Certified bond orders and charges of 9H-purine in the Pariser–Parr–Pople model

The molecule is C₅H₄N₄, with the SMILES c1ncc2nc[nH]c2n1. Its nine heavy atoms, numbered in that order, have one π orbital each, and the 10 bonds are 1–2–…–9, 1–9 and 4–8. The Hamiltonian is H = −t Σ hᵢⱼ + Σ εᵢnᵢ + U Σ nᵢ↑nᵢ↓ + Σ Vᵢⱼ(nᵢ − zᵢ)(nⱼ − zⱼ), where hᵢⱼ = Σσ (c†ᵢσ cⱼσ + h.c.) hops along a bond. Here t = 2.4 eV and U = 8 eV. The site energy εᵢ is −2 eV on nitrogens 2, 5 and 9, −8 eV on nitrogen 7, and 0 elsewhere. The core charge zᵢ is 2 on atom 7, and 1 elsewhere. The geometry is idealized as flat, with bonds of 1.4 Å and regular rings. The last sum has each pair of atoms once. At r Å apart, Vᵢⱼ is the screened form U/(2√(1 + 0.6117r²)) rounded to 0.01 eV, which at the shortest distances gives 2.70 eV at 1.40 Å, 1.97 eV at 2.265 Å and 1.87 eV at 2.42 Å.

Consider the lowest state of this finite lattice model with 10 π electrons and total spin S = Sᶻ = 0, or the equal mixture if there are several. We bound its expectation values of 12 local operators X, such as h₅₆, n₇, n₁↑n₁↓ and S₅·S₆. A bond's order is ⟨hᵢⱼ⟩/2.

Bounds are rounded outwards (lower ones down, upper ones up, after a tiny safety margin that can shift even round values). Ratios and percentages come from the printed numbers.

The Hückel levels are −9.444, −5.616, −4.412, −3.430, −1.962, 1.462, 2.048, 2.674 and 4.681 eV, so 10 free electrons close a shell below a gap of 3.424 eV. Atom by atom, the frontier orbitals are (0.37, 0.14, −0.37, −0.44, 0.38, 0.44, −0.03, −0.37, 0.16) at −1.962 eV and (0.30, 0.19, −0.58, 0.16, 0.24, −0.51, 0.07, 0.24, −0.37) at 1.462 eV. A Lanczos vector of spin 0 over 15,876 determinants shows that the lowest singlet has ⟨H⟩ ≤ −32.9616 eV, against −31.5031 eV for the best determinant found, a correlation energy of 1.4585 eV. So that singlet's ⟨X⟩ lies between the least and greatest values over all moments that obey its ceiling on ⟨H⟩, make ⟨A†B⟩ a positive semidefinite matrix, and have ⟨A†Z⟩ = 0 for Z = Σnᵢ − 10 and the total Sᶻ and S⁺. They are also invariant under spin rotations. A and B run over 1, cᵢσ, nᵢ, nᵢ↑nᵢ↓, cᵢ↑cᵢ↓ and the spins Sᵢ and the families below, together with adjoints, spin-rotated images and i ↔ j.

level | added | moments | ⟨H⟩ ≥ | room under the ceiling | room/correlation energy | seconds for all X
1 | nᵢ↓cᵢ↑ on the 9 atoms | 378 | −34.7364 | 1.7748 | 122% | 5.3
2 | c†ᵢσ cⱼσ′ and cᵢσ cⱼσ′ on the 10 bonds | 889 | −33.9288 | 0.9672 | 66% | 35
3 | Sᶻᵢcⱼ↑ + S⁻ᵢcⱼ↓ on the 10 bonds; nᵢcⱼ↑ on the 10 bonds | 1974 | −33.3551 | 0.3935 | 27% | 210
4 | stationarity conditions, ⟨[H, A†B]⟩ = 0, true of any eigenstate, for A and B of the form cᵢ↑ or nᵢ↓cᵢ↑ | 2108 | −33.3547 | 0.3931 | 27% | 210

Each end of each interval on ⟨X⟩ has its own verified certificate.

X | free electrons | level 1 | level 2 | level 3 | level 4 | trial state
h₁₂ | 1.256 | [0.05, 1.89] | [0.41, 1.75] | [0.688, 1.578] | [0.703, 1.562] | 1.168
h₁₉ | 1.310 | [0.13, 1.92] | [0.51, 1.80] | [0.815, 1.652] | [0.829, 1.633] | 1.309
h₂₃ | 1.270 | [0.13, 1.93] | [0.50, 1.80] | [0.803, 1.652] | [0.812, 1.637] | 1.299
h₅₆ | 1.568 | [0.26, 1.95] | [0.67, 1.86] | [1.010, 1.745] | [1.034, 1.692] | 1.468
h₇₈ | 0.635 | [−0.14, 1.63] | [0.18, 1.44] | [0.438, 1.247] | [0.563, 1.135] | 0.852
h₅₆ − h₇₈ | 0.933 | [−0.83, 1.75] | [−0.42, 1.41] | [−0.017, 1.125] | [0.051, 1.007] | 0.616
n₁ | 0.765 | [0.34, 1.47] | [0.49, 1.32] | [0.635, 1.157] | [0.784, 1.021] | 0.884
n₇ | 1.842 | [1.08, 1.99] | [1.24, 1.94] | [1.404, 1.858] | [1.515, 1.768] | 1.669
n₁↑n₁↓ | 0.146 | [−0.01, 0.53] | [0.00, 0.39] | [0.024, 0.277] | [0.051, 0.223] | 0.124
n₇↑n₇↓ | 0.848 | [0.16, 0.99] | [0.29, 0.94] | [0.442, 0.862] | [0.522, 0.788] | 0.685
S₅·S₆ | −0.231 | [−0.71, 0.71] | [−0.60, 0.01] | [−0.496, −0.132] | [−0.484, −0.141] | −0.326
S₇·S₈ | −0.038 | [−0.59, 0.59] | [−0.38, 0.10] | [−0.235, 0.015] | [−0.221, 0.009] | −0.082

Level 4 proves that bond 5–6 has a higher order than 7–8. No level proves that the interaction lowers ⟨n₁↑n₁↓⟩, that the interaction lowers ⟨S₅·S₆⟩ or that atom 1 has a positive π charge, as in the trial state. Subtracting level 4's intervals of h₅₆ and h₇₈ would give [−0.101, 1.129], 1.29 times as wide as bounding the difference itself. Stationarity narrows the intervals by 3% for h₂₃ up to 55% for n₁.

A worse trial state raises the ceiling. At level 3 the interval for h₇₈ then grows like this:

ceiling raised by | room | interval | width/√room
0 | 0.3935 | [0.438, 1.247] | 1.3
0.4 | 0.7935 | [0.242, 1.391] | 1.3
1 | 1.3935 | [0.011, 1.539] | 1.3
6 | 6.3935 | [−1.095, 1.985] | 1.2

From the first row to the third, the width goes as the room to the power 0.50, near the ½ expected if the least energy at fixed ⟨X⟩ is quadratic in ⟨X⟩.